Nine impenetrable particles of unequal masses

Point particles of masses 3, 2, 3, 3, 6, 4, 6, 3 and 3 keep that order in a hard box of length 1. H = −Σ(1/mᵢ)∂ᵢ², and ψ vanishes at every contact, so this is a billiard in a 9-simplex. Bound its ground energy E, in units of π².

Bounds are rounded outwards (lower ones down, upper ones up). Percentages come from the printed bounds.

Equal masses m are free fermions with E = 285/m, and adding mass lowers E, so 95/2 ≤ E ≤ 285/2.

Let s₀, …, s₉ be the gaps. Their product φ is positive, and its local energy Hφ/φ, whose minimum is a lower bound (Barta), is 2/(3s₀s₁) + 1/(s₁s₂) + 2/(3s₂s₃) + 2/(3s₃s₄) + 1/(3s₄s₅) + 1/(2s₅s₆) + 1/(3s₆s₇) + 2/(3s₇s₈) + 2/(3s₈s₉). Apply AM–GM with the weights (8, 7, 6, 7, 4, 6, 4, 6, 8)/56. The resulting monomial is least at s = (8, 15, 13, 13, 11, 10, 10, 10, 14, 8)/112, so π²E ≥ 8×56³/(8¹⁶·10³⁰·11¹¹·13²⁶·14²¹·15¹⁵·18¹²·21⁷·24³⁰)^(1/56), or E ≥ 52.40.

Dropping the kinetic energy of every (k + 1)-th particle turns it into a wall that may stand anywhere. A block between walls costs e/length², and by Hölder the blocks together cost at least (Σ∛e)³. Unequal blocks are triangles and tetrahedra, certified by finite elements. Their e and all cube roots are rounded down.

k | frozen particles | blocks' masses and e | cost
1 | 1, 3, 5, 7, 9 | (2) 1/2; (3) 1/3; (4) 1/4; (3) 1/3 | (0.793 + 0.693 + 0.629 + 0.693)³ ≥ 22.14
1 | 2, 4, 6, 8 | (3) 1/3; (3) 1/3; (6) 1/6; (6) 1/6; (3) 1/3 | (0.693 + 0.693 + 0.550 + 0.550 + 0.693)³ ≥ 32.12
2 | 1, 4, 7 | (2, 3) 2.062; (6, 4) 1.031; (3, 3) 5/3 | (1.272 + 1.010 + 1.185)³ ≥ 41.67
2 | 2, 5, 8 | (3) 1/3; (3, 3) 5/3; (4, 6) 1.031; (3) 1/3 | (0.693 + 1.185 + 1.010 + 0.693)³ ≥ 45.92
2 | 3, 6, 9 | (3, 2) 2.062; (3, 6) 1.214; (6, 3) 1.214 | (1.272 + 1.066 + 1.066)³ ≥ 39.44
3 | 1, 5, 9 | (2, 3, 3) 5.427; (4, 6, 3) 3.506 | (1.757 + 1.519)³ ≥ 35.15
3 | 2, 6 | (3) 1/3; (3, 3, 6) 3.752; (6, 3, 3) 3.752 | (0.693 + 1.553 + 1.553)³ ≥ 54.82
3 | 3, 7 | (3, 2) 2.062; (3, 6, 4) 3.506; (3, 3) 5/3 | (1.272 + 1.519 + 1.185)³ ≥ 62.85
3 | 4, 8 | (3, 2, 3) 5.325; (6, 4, 6) 2.662; (3) 1/3 | (1.746 + 1.385 + 0.693)³ ≥ 55.91

Each particle moves in k of its k + 1 rows, so E ≥ 22.14 + 32.12 ≥ 54.26, E ≥ (41.67 + 45.92 + 39.44)/2 ≥ 63.51 and E ≥ (35.15 + 54.82 + 62.85 + 55.91)/3 ≥ 69.57. From above, try Πsᵃ, with a power a for each gap.

gap | adjacent Σ1/m | a | Σ(1/m)/(2a − 1) | mean s
s₀ | 1/3 | 5/4 | 2/9 | 3.5/39 = 0.090
s₁ | 1/3 + 1/2 = 5/6 | 7/4 | 1/3 | 4.5/39 = 0.115
s₂ | 1/2 + 1/3 = 5/6 | 7/4 | 1/3 | 4.5/39 = 0.115
s₃ | 1/3 + 1/3 = 2/3 | 3/2 | 1/3 | 4/39 = 0.103
s₄ | 1/3 + 1/6 = 1/2 | 3/2 | 1/4 | 4/39 = 0.103
s₅ | 1/6 + 1/4 = 5/12 | 5/4 | 5/18 | 3.5/39 = 0.090
s₆ | 1/4 + 1/6 = 5/12 | 5/4 | 5/18 | 3.5/39 = 0.090
s₇ | 1/6 + 1/3 = 1/2 | 3/2 | 1/4 | 4/39 = 0.103
s₈ | 1/3 + 1/3 = 2/3 | 3/2 | 1/3 | 4/39 = 0.103
s₉ | 1/3 | 5/4 | 2/9 | 3.5/39 = 0.090

With Σ(2a + 1) = 39 and the fourth column's sum, Dirichlet's integral gives π²E ≤ 38×37×(17/6)/4. A polynomial factor improves on it:

degree | terms | E ≤ | excess over 69.57 | time
0 | 1 | 101.0 | 45% | 5 ms
1 | 10 | 100.5 | 44% | 6 ms
2 | 55 | 92.75 | 33% | 10 ms
3 | 220 | 91.13 | 31% | 70 ms

So 69.57 ≤ E ≤ 91.13, where the lower bound is that of k = 3. The last trial state has the mean gaps (0.086, 0.117, 0.117, 0.108, 0.099, 0.092, 0.092, 0.098, 0.106, 0.085).